A sum of squares for the transverse-field Ising model on an infinite chain

Each site has a spin ½ with Pauli matrices X, Y, Z, and a string is a product of these. H is the sum of h over all shifts of the site numbers. Enclose the ground-state energy per site, e₀, for
  (a) h = 3Z₁Z₂ − 2X₁
  (b) h = Z₁Z₂ − 2X₁
  (c) h = Z₁Z₂ − X₁

Bounds are rounded outwards (lower ones down, upper ones up). Unless stated otherwise, percentages come from the rounded numbers as printed.

(a) Giving each term its own lowest eigenvalue, e₀ ≥ −5. The aim is to write the energy as a constant plus squares A†A, whose means cannot be negative. H is unchanged by shifts. Average the ground state over them, and write ≃ between operators that then have equal means. In A†A, two strings with real coefficients leave a cross term only if they commute, and a relative factor i reverses that. Take
  A₁ = 4 − 8X₂ + 2iY₁Z₂ + 7iY₂Z₃
    A₁†A₁ = 133 − 64X₂ − 32Y₁Y₂ + 112Z₂Z₃ ≃ 133 − 64X₁ − 32Y₁Y₂ + 112Z₁Z₂
  A₂ = 11Z₁ + 11Z₂ − 4iY₁ − 4iY₂
    A₂†A₂ = 274 + 242Z₁Z₂ − 88X₁ − 88X₂ + 32Y₁Y₂ ≃ 274 + 242Z₁Z₂ − 176X₁ + 32Y₁Y₂
Let W = A₁†A₁ + A₂†A₂, and compare it with the energy term by term:
operator | coefficient in W | in 120h
Z₁Z₂ | 112 + 242 = 354 | 360
X₁ | −64 − 176 = −240 | −240
Y₁Y₂ | −32 + 32 = 0 | 0
1 | 133 + 274 = 407 | 0
So 120h ≃ W − 407 + 6Z₁Z₂. As ⟨W⟩ ≥ 0 and no string's mean exceeds 1 in size, e₀ ≥ (−407 − 6)/120 = −413/120 ≥ −3.4417.

For an upper bound, take these blocks side by side (unnormalized, with Z = 1 on ↑), repeated every two sites:
  |↑⟩ + 6|↓⟩ on site 1, with ⟨X₁⟩ = 12/37, ⟨Z₁⟩ = −35/37
  6|↑⟩ + |↓⟩ on site 2, with ⟨X₂⟩ = 12/37, ⟨Z₂⟩ = 35/37
A term's mean is the product of its parts' means in the blocks. The terms of h and of its shift by 1 give e₀ ≤ [3·(−35/37)·(35/37) − 2·(12/37) + 3·(35/37)·(−35/37) − 2·(12/37)]/2 = −4563/1369 ≤ −3.3330.

Hence −3.4417 ≤ e₀ ≤ −3.3330, a gap of 3.3% of the trial energy's depth below the spectrum's mean (at 0). A ring of 12 sites gives −3.344 (uncertified). Of the unrounded lower bound's slack in that ring, in shares rounded to add up, the squares in turn hold 84%, 10%, and the leftover terms 6%.

(b) Term by term, e₀ ≥ −3. Average as before. Take
  A₁ = 6 + 2Z₂Z₃ − 5X₃ − Z₁Z₃
    A₁² = 66 + 24Z₂Z₃ − 60X₃ − 12Z₁Z₃ − 4Z₁Z₂ ≃ 66 + 20Z₁Z₂ − 60X₁ − 12Z₁Z₃
  A₂ = 2 + 10Z₂Z₃ − 9iY₂Z₃ + 3Z₁Z₃
    A₂†A₂ = 194 + 40Z₂Z₃ + 12Z₁Z₃ − 180X₂ + 60Z₁Z₂ ≃ 194 + 100Z₁Z₂ + 12Z₁Z₃ − 180X₁
Let W = A₁² + A₂†A₂:
operator | in W | in 120h
Z₁Z₂ | 20 + 100 = 120 | 120
X₁ | −60 − 180 = −240 | −240
Z₁Z₃ | −12 + 12 = 0 | 0
1 | 66 + 194 = 260 | 0
So 120h ≃ W − 260. As ⟨W⟩ ≥ 0, e₀ ≥ −13/6 ≥ −2.1667.

For an upper bound, start from the state with X₁ = X₂ = 1, repeated every two sites. With c = cos θ and s = sin θ, U = exp(iθG/2) has U†PU = cP + i·sPG if P anticommutes with G. Apply U, with all its repeats, in turn for
  G = Z₁Y₂, c₁ = 40/41, s₁ = −9/41
  G = Y₂Z₃, c₂ = 40/41, s₂ = −9/41
Only products of the fixed strings have nonzero means in the starting state, so ⟨Z₁Z₂⟩ = s₁c₂ = −360/1681, ⟨X₁⟩ = ⟨X₂⟩ = c₁c₂ = 1600/1681, ⟨Z₂Z₃⟩ = c₁s₂ = −360/1681. The terms of h and of its shift by 1 give e₀ ≤ [−360/1681 − 2·(1600/1681) − 360/1681 − 2·(1600/1681)]/2 = −3560/1681 ≤ −2.1177.

Hence −2.1667 ≤ e₀ ≤ −2.1177, a gap of 2.3% of the trial energy's depth below the spectrum's mean (at 0). A ring of 12 sites gives −2.127. The squares hold 76%, 24%.

(c) Term by term, e₀ ≥ −2. Average as before. Take
  A₁ = 2 − 3X₂ + 2iZ₁Y₂ + iZ₂Y₃
    A₁†A₁ = 18 − 12X₂ + 12Z₁Z₂ − 6Y₂Y₃ ≃ 18 − 12X₁ + 12Z₁Z₂ − 6Y₁Y₂
  A₂ = 2Z₁ + 2Z₂ − iY₁ − iY₂
    A₂†A₂ = 10 + 8Z₁Z₂ − 4X₁ − 4X₂ + 2Y₁Y₂ ≃ 10 + 8Z₁Z₂ − 8X₁ + 2Y₁Y₂
Let W = A₁†A₁ + 3A₂†A₂:
operator | in W | in 36h
Z₁Z₂ | 12 + 3·8 = 36 | 36
X₁ | −12 + 3·(−8) = −36 | −36
Y₁Y₂ | −6 + 3·2 = 0 | 0
1 | 18 + 3·10 = 48 | 0
So 36h ≃ W − 48. Thus e₀ ≥ −4/3 ≥ −1.3334.

For an upper bound, take the state, repeated every two sites:
  2|↑↑⟩ + |↑↓⟩ + 7|↓↑⟩ + 2|↓↓⟩ on sites 1 and 2, with ⟨X₁⟩ = ⟨X₂⟩ = 16/29, ⟨Z₁⟩ = −24/29, ⟨Z₂⟩ = 24/29, ⟨Z₁Z₂⟩ = −21/29
The terms of h and of its shift by 1 give e₀ ≤ [−21/29 − 16/29 + (24/29)·(−24/29) − 16/29]/2 = −2113/1682 ≤ −1.2562.

Hence −1.3334 ≤ e₀ ≤ −1.2562, a gap of 6.1% of the trial energy's depth below the spectrum's mean (at 0). A ring of 12 sites gives −1.277. The squares hold 67%, 33%.